Quantum bond vibrations in the cation of planar [12]annulene, C₁₂H₁₂⁺

In a Su–Schrieffer–Heeger model without Coulomb terms, 11 π electrons in all, each of spin ½, move on 12 carbon atoms, bonded along 1–2–3–4–5–6–7–8–9–10–11–12–1. The one-electron matrix h has −t on each of the 12 bonds, and each t is the coordinate of its own untruncated oscillator, with the potential (t − 1)²/κ and the quantum ω. In units of an unstrained bond's hopping, κ = 0.6 and ω = 0.05. Enclose the ground energy E, counted from the free oscillators' zero-point energy.

Bounds are rounded outwards (lower ones down, upper ones up), and both terms of a bond's energy are rounded so as to lower it. The tables' gaps come from the printed numbers.

At t = 1, det(x + h) = x²(x − 1)²(x + 1)²(x − 2)(x + 2)(x² − 3)². The occupied Hückel levels are −2.000, −1.732, −1.732, −1.000, −1.000, 0, the last singly, which give −14.928. A Lewis structure that doubles 1–12, 2–3, 4–5, 6–7, 8–9, at t = 1.6, gives E ≤ −5·2.6 = −13.

At any geometry the electrons' energy is at least −tr|X| − μ, with X = h − μ, and tr|X| ≤ tr(A + XA⁻¹X)/2 for every matrix A > 0. That is quadratic in the t's, so H lies above a set of softened harmonic oscillators. For μ = 0 and a diagonal A, each atom adds −A/2. A bond gains −ct², with c the mean of 1/A on its two atoms, and its ground energy is −c/(1 − κc) + (ω/2)(√(1 − κc) − 1).
A = 2, as in McClelland's bound, gives E ≥ −12·1 − 12(0.7143 + 0.0041) = −20.6208.

From above, relaxing the bonds to t = 1 + κp, with p the bond order, moves the levels to −2.75, −2.38, −2.38, −1.38, −1.38, −0.14, at an elastic cost of 2.870. From the unrounded levels, that determinant gives E ≤ −17.781, and mixing in states with one phonon and one electron–hole pair gives E ≤ −17.801 (30 ms). The tables give upper minus lower bound relative to the upper bound's gain over Hückel, here 2.873. The choice A = |X|, with μ at the Fermi level, makes the inequality exact at one geometry, but here μ lies on the half-filled level, so |X| is singular. The first row is worked above, and the last bound is a separate certificate with a full matrix A.
A | E ≥ | gap
a number | −20.6208 | 98%
optimized (40 ms) | −18.054 | 8.8%

The optimized A leaves frequencies of 0.11, 0.24, 0.24, 0.44, 0.44, 0.61, 0.61, 0.74, 0.74, 0.82, 0.82, 0.85 times ω. Against the determinant it loses 0.273, 51% of that in the potential's minimum and 49% in zero-point energy, while the phonon admixture gains 0.020. Uncertified:
bonds | relaxed t | mean t in the lower bound
1–2, 3–4, 5–6, 7–8, 9–10, 11–12 | 1.44 | 1.37
1–12, 2–3, 4–5, 6–7, 8–9, 10–11 | 1.31 | 1.37

one change | range of relaxed t | E ≥, optimized A | E ≤ | gap
ω = 0.03 | as above | −18.000 | −17.793 | 7.2%
ω = 0.3 | as above | −18.581 | −17.884 | 24%
ω = 0.5 | as above | −18.916 | −17.939 | 32%
ω = 1 | as above | −19.645 | −18.044 | 51%
κ = 0.1 | 1.05 to 1.07 | −15.495 | −15.405 | 19%
κ = 0.2 | 1.11 to 1.14 | −16.013 | −15.883 | 14%
κ = 0.3 | 1.16 to 1.22 | −16.525 | −16.362 | 11%
κ = 1.2 | 1.57 to 1.91 | −21.170 | −20.698 | 8.2%
κ = 1.5 | 1.70 to 2.16 | −22.770 | −22.157 | 8.5%